Linear H₄³⁺ along a magnetic field of 2.4e8 T

Nuclei of charges 1, 1, 1 and 1 are fixed on the z axis at −0.75, −0.25, 0.25 and 0.75, at distances r₁, r₂, r₃ and r₄ from the electron. In atomic units the nonrelativistic electron has H = ½(p + A)² − 500 − 1/r₁ − 1/r₂ − 1/r₃ − 1/r₄, with A = 500(−y, x, 0), so B = 1000, and the lowest Landau level is at 0. In the 3D continuum, enclose E, the lowest level with L_z = 0.

Bounds, including those on constants and percentages, are rounded outwards (lower ones down, upper ones up), as are the least and greatest depths. Gaps and percentages come from the printed numbers.

A share 0.17 of p²/2 holds the united charge's level n = 1 at −8/0.17, and lowers the Landau level by 500(1 − √0.83) ≈ 44.5, so E ≥ −91.6.

The Landau level n costs 1000n. Let Vₙ(z) be the attraction's element between levels 0 and n. A unit charge at the origin has V₀ = √500·g, with ζ = √500·|z| and g = √π exp(ζ²) erfc ζ. That peaks at √(500π) ≤ 39.7, where (Vₙ/V₀)² = 1/4, 9/64 and 25/256 for n = 1, 2, 3, and falls as 1/|z| − 0.001/|z|³. On n ≥ 1, a computed matrix norm gives 1/r ≤ 1.61n√B, so the attraction uses at most 4·1.61/√1000 ≤ 0.21 of those levels' cost. Completing the square on them puts E between the lowest levels of the 1D wells V₀ (of all the nuclei) and
  W = V₀ + Y/0.79,  Y = Σ Vₙχₙ over all n ≥ 1.
Freezing z gives χₙ = Vₙ/(1000n), and Schur's test allows the smoothed χₙ = (1000n + ½p_z²)⁻¹Vₙ. The table's Y is summed from unrounded Vₙ.
z | axial attraction | V₀ | V₁ | V₂ | frozen Y | smoothed Y
0 | 10.7 | 10.5 | 0.122 | 0.0050 | 1.5e-5 | 1.6e-5
0.25 | ∞ | 44.6 | 19.8 | 15 | 0.69 | 0.35
0.5 | 10.1 | 10.0 | 0.120 | 0.0050 | 1.4e-5 | 1.6e-5
0.75 | ∞ | 43.3 | 19.8 | 15 | 0.69 | 0.35
0.76 | 104 | 34.9 | 12.2 | 7.8 | 0.20 | 0.16
0.77 | 53.6 | 29.1 | 7.87 | 4.2 | 0.075 | 0.076
0.79 | 28.5 | 21.6 | 3.62 | 1.4 | 0.014 | 0.019
0.83 | 15.8 | 14.4 | 1.06 | 0.23 | 0.0012 | 0.0018
0.95 | 7.85 | 7.73 | 0.113 | 0.0068 | 1.3e-5 | 1.5e-5
1.55 | 3.01 | 3.01 | 0.00264 | 1.0e-5 | 7.0e-9 | 7.0e-9

The nodes of u″ = −q²u, q² = 2(depth + ε), count the levels below ε. Take ε = −22.5 with the frozen W's greatest depth in each step, and ε = −12.7 with V₀'s least. Start from u′(0) = 0, by symmetry, and carry q and u′/u unrounded.
z | greatest | q | final u′/u | least | q | final u′/u
0 to 0.15 | 14.5 | 4.00i | 2.15 | 10.5 | 2.10i | 0.639
0.15 to 0.2 | 20.9 | 1.79i | 2.08 | 14.4 | 1.84 | 0.454
0.2 to 0.24 | 36.7 | 5.33 | 0.858 | 20.8 | 4.02 | −0.196
0.24 to 0.26 | 45.5 | 6.78 | −0.0663 | 36.2 | 6.86 | −1.15
0.26 to 0.28 | 36.6 | 5.31 | −0.633 | 26.2 | 5.20 | −1.73
0.28 to 0.33 | 26.4 | 2.79 | −1.06 | 16 | 2.57 | −2.26
0.33 to 0.4 | 16.2 | 3.55i | −0.211 | 11.6 | 1.48i | −2.50
0.4 to 0.7 | 19.8 | 2.32i | 1.26 | 9.99 | 2.33i | −3.09
0.7 to 0.74 | 35.4 | 5.08 | 0.202 | 19.6 | 3.71 | −4.16
0.74 to 0.8 | 44.2 | 6.59 | −2.51 | 19.1 | 3.58 | −6.62
Beyond 0.8 the depths 19.2 and 0 add a node if u′/u < −2.57 and −5.04. With 0 and 1 nodes in z > 0, −22.5 ≤ E ≤ −12.7.

With fine steps, and χ₁ to χ_N smoothed and used in the trial f(z)(|0⟩ + Σχₙ|n⟩):
N | lower | upper | gap/binding | seconds
0 | −15.814 | −15.772 | 0.27% | 0.8
1 | −15.807 | −15.789 | 0.11% | 0.9
3 | −15.805 | −15.794 | 0.070% | 0.9
10 | −15.8043 | −15.7956 | 0.055% | 0.8
40 | −15.8042 | −15.7960 | 0.052% | 0.9
Relative gaps use the electron's binding energy at the best upper bound, 15.796, or about 430 eV. The adiabatic approximation, which keeps V₀ alone, has its level between −15.7736 and −15.7727. So the fine steps account for a gap of at most 0.0057%, and that approximation misses between 0.14% and 0.20% of the binding. The binding energy is overstated 5.8 times by the shared kinetic energy.

The adiabatic state has ⟨V₀⟩ ≈ 17.1 and √⟨z²⟩ ≈ 0.412 (uncertified), and rms distance from the axis √(2/1000) ≈ 0.0447.

At spacing R the nuclei repel with (13/3)/R:
R | E from | to | total from | to
0.125 | −33.743 | −33.714 | 0.923 | 0.953
0.25 | −23.854 | −23.839 | −6.521 | −6.505
0.375 | −18.806 | −18.795 | −7.251 | −7.239
0.5 | −15.805 | −15.796 | −7.139 | −7.129
0.75 | −12.510 | −12.502 | −6.733 | −6.724
1 | −10.865 | −10.857 | −6.532 | −6.523
2 | −8.948 | −8.940 | −6.782 | −6.773
So among equal spacings the total has a local minimum between R = 0.25 and 0.5. A lone H with L_z = 0 has its lowest level between −7.664 and −7.661, below every total here.